The second gap of the optical superlattice −6 cos 2x − 8 cos 4x + 6 cos 6x − 10 cos 8x

An atom on the infinite line has H = −d²/dx² + V with V = −6 cos 2x − 8 cos 4x + 6 cos 6x − 10 cos 8x, of period π, in recoil units. Bound the gap between bands 2 and 3.

Bounds are rounded outwards (lower ones down, upper ones up). Percentages, and bounds on the gap for this V, come from the printed numbers.

V is even, so by Floquet theory gap n lies between the levels aₙ and bₙ that grow out of cos nx and sin nx. Here they are a₂ and b₂, of period π. Subdividing the period proves V ≥ v = −18.1, against −30 from the amplitudes alone.

a₂ is the second level among 1, cos 2x, cos 4x, …, where
V × 1 = −6 cos 2x − 8 cos 4x + 6 cos 6x − 10 cos 8x
V cos 2x = −3 − 4 cos 2x − 9 cos 6x + 3 cos 8x − 5 cos 10x
V cos 4x = −4 − 5 cos 4x − 3 cos 6x − 4 cos 8x + 3 cos 10x − 5 cos 12x
V cos 6x = 3 − 9 cos 2x − 3 cos 4x − 3 cos 8x − 4 cos 10x + 3 cos 12x − 5 cos 14x
V cos 8x = −5 + 3 cos 2x − 4 cos 4x − 3 cos 6x − 3 cos 10x − 4 cos 12x + 3 cos 14x − 5 cos 16x
Twice the mean of f(H − E)g, for f and g up to cos 8x, is the matrix

  [−2E, −6, −8, 6, −10]
  [−6, −E, 0, −9, 3]
  [−8, 0, 11 − E, −3, −4]
  [6, −9, −3, 36 − E, −3]
  [−10, 3, −4, −3, 64 − E]

At E = 0.06 its pivots in Gaussian elimination (exact in sign) are −0.120, 300, 10.8, 9.99 and −0.864. As two are negative, min–max gives a₂ < 0.06. On the omitted waves H − E ≥ q² + v − E, where q ≥ 10 is the wave number. So the Schur complement is at least the matrix minus Σ uuᵀ/(q² + v − E), with u each wave's column of couplings. For the lower bound take E = −0.33:

omitted | u | denominator
cos 10x | (0, −5, 3, −4, −3) | 100 − 18.1 + 0.33 = 82.23
cos 12x | (0, 0, −5, 3, −4) | 144 − 18.1 + 0.33 = 126.23
cos 14x | (0, 0, 0, −5, 3) | 196 − 18.1 + 0.33 = 178.23
cos 16x | (0, 0, 0, 0, −5) | 256 − 18.1 + 0.33 = 238.23

The entries that change are
(2, 2): 0.33 − 25/82.23 ≈ 0.02597
(2, 3): 0 + 15/82.23 ≈ 0.18242
(2, 4): −9 − 20/82.23 ≈ −9.24322
(2, 5): 3 − 15/82.23 ≈ 2.81758
(3, 3): 11.33 − 9/82.23 − 25/126.23 ≈ 11.02250
(3, 4): −3 + 12/82.23 + 15/126.23 ≈ −2.73524
(3, 5): −4 + 9/82.23 − 20/126.23 ≈ −4.04899
(4, 4): 36.33 − 16/82.23 − 9/126.23 − 25/178.23 ≈ 35.92386
(4, 5): −3 − 12/82.23 + 12/126.23 + 15/178.23 ≈ −2.96671
(5, 5): 64.33 − 9/82.23 − 16/126.23 − 9/178.23 − 25/238.23 ≈ 63.93836

The pivots become 0.660, −54.5, 10.6, 10.1 and 0.214. As only one is negative, a₂ ≥ −0.33.

b₂ is the lowest level among sin 2x, sin 4x, sin 6x, …, where
V sin 2x = 4 sin 2x − 6 sin 4x + sin 6x + 3 sin 8x − 5 sin 10x
V sin 4x = −6 sin 2x + 5 sin 4x − 3 sin 6x − 4 sin 8x + 3 sin 10x − 5 sin 12x
V sin 6x = sin 2x − 3 sin 4x − 3 sin 8x − 4 sin 10x + 3 sin 12x − 5 sin 14x
V sin 8x = 3 sin 2x − 4 sin 4x − 3 sin 6x − 3 sin 10x − 4 sin 12x + 3 sin 14x − 5 sin 16x
V sin 10x = −5 sin 2x + 3 sin 4x − 4 sin 6x − 3 sin 8x − 3 sin 12x − 4 sin 14x + 3 sin 16x − 5 sin 18x
Up to sin 10x the matrix is

  [8 − E, −6, 1, 3, −5]
  [−6, 21 − E, −3, −4, 3]
  [1, −3, 36 − E, −3, −4]
  [3, −4, −3, 64 − E, −3]
  [−5, 3, −4, −3, 100 − E]

At E = 5.49 its pivots are 2.51, 1.17, 29.8, 46.1 and −1.10. As one is negative, b₂ < 5.49. For the lower bound take E = 5.46:

omitted | u | denominator
sin 12x | (0, −5, 3, −4, −3) | 144 − 18.1 − 5.46 = 120.44
sin 14x | (0, 0, −5, 3, −4) | 196 − 18.1 − 5.46 = 172.44
sin 16x | (0, 0, 0, −5, 3) | 256 − 18.1 − 5.46 = 232.44
sin 18x | (0, 0, 0, 0, −5) | 324 − 18.1 − 5.46 = 300.44

The entries that change are
(2, 2): 15.54 − 25/120.44 ≈ 15.3324
(2, 3): −3 + 15/120.44 ≈ −2.8755
(2, 4): −4 − 20/120.44 ≈ −4.1661
(2, 5): 3 − 15/120.44 ≈ 2.8755
(3, 3): 30.54 − 9/120.44 − 25/172.44 ≈ 30.3203
(3, 4): −3 + 12/120.44 + 15/172.44 ≈ −2.8134
(3, 5): −4 + 9/120.44 − 20/172.44 ≈ −4.0413
(4, 4): 58.54 − 16/120.44 − 9/172.44 − 25/232.44 ≈ 58.2474
(4, 5): −3 − 12/120.44 + 12/172.44 + 15/232.44 ≈ −2.9655
(5, 5): 94.54 − 9/120.44 − 16/172.44 − 9/232.44 − 25/300.44 ≈ 94.2506

The pivots become 2.54, 1.16, 29.7, 47.1 and 1.14. As none is negative, b₂ ≥ 5.46.

So 5.4 ≤ b₂ − a₂ ≤ 5.82. With other numbers of waves in each sector:

waves | a₂ | b₂ | uncertainty/gap | time
2 | [−4.0, 4.3] | [5.40, 5.66] | 149% | 3 ms
3 | [−2.3, 2.8] | [5.41, 5.66] | 93% | 2 ms
4 | [−0.7, 0.8] | [5.43, 5.63] | 30% | 2 ms
5 | [−0.33, 0.06] | [5.461, 5.489] | 7.3% | 3 ms
6 | [−0.270, −0.209] | [5.46514, 5.46582] | 1.1% | 2 ms
7 | [−0.264, −0.246] | [5.46518, 5.46540] | 0.32% | 2 ms
8 | [−0.2621, −0.2595] | [5.465199, 5.465291] | 0.047% | 2 ms
9 | [−0.26185, −0.26145] | [5.4652034, 5.4652129] | 0.0072% | 2 ms
10 | [−0.261825, −0.261785] | [5.46520381, 5.46520416] | 0.00070% | 3 ms

The gap therefore lies in [5.72698881, 5.72702916].

Perturbatively, a₂ − b₂ is about twice the amplitude for scattering from wave number −2 to 2. Keeping only forward steps:
−2 → 0 → 2: (−3)×(−3)/4 ≈ 2.25
−2 → 2: −4
Twice their sum is about −3.50, which is 0.611 times the true value.

Changing one amplitude:

amplitude of cos 8x | a₂ − b₂
10 | [2.58, 2.59]
0 | [−1.69, −1.68]
−5 | [−3.81, −3.80]
−10 | [−5.73, −5.72]
−20 | [−8.68, −8.67]
−30 | [−10.5, −10.4]

The change of sign proves that gap 2 closes for some amplitude between 0 and 10.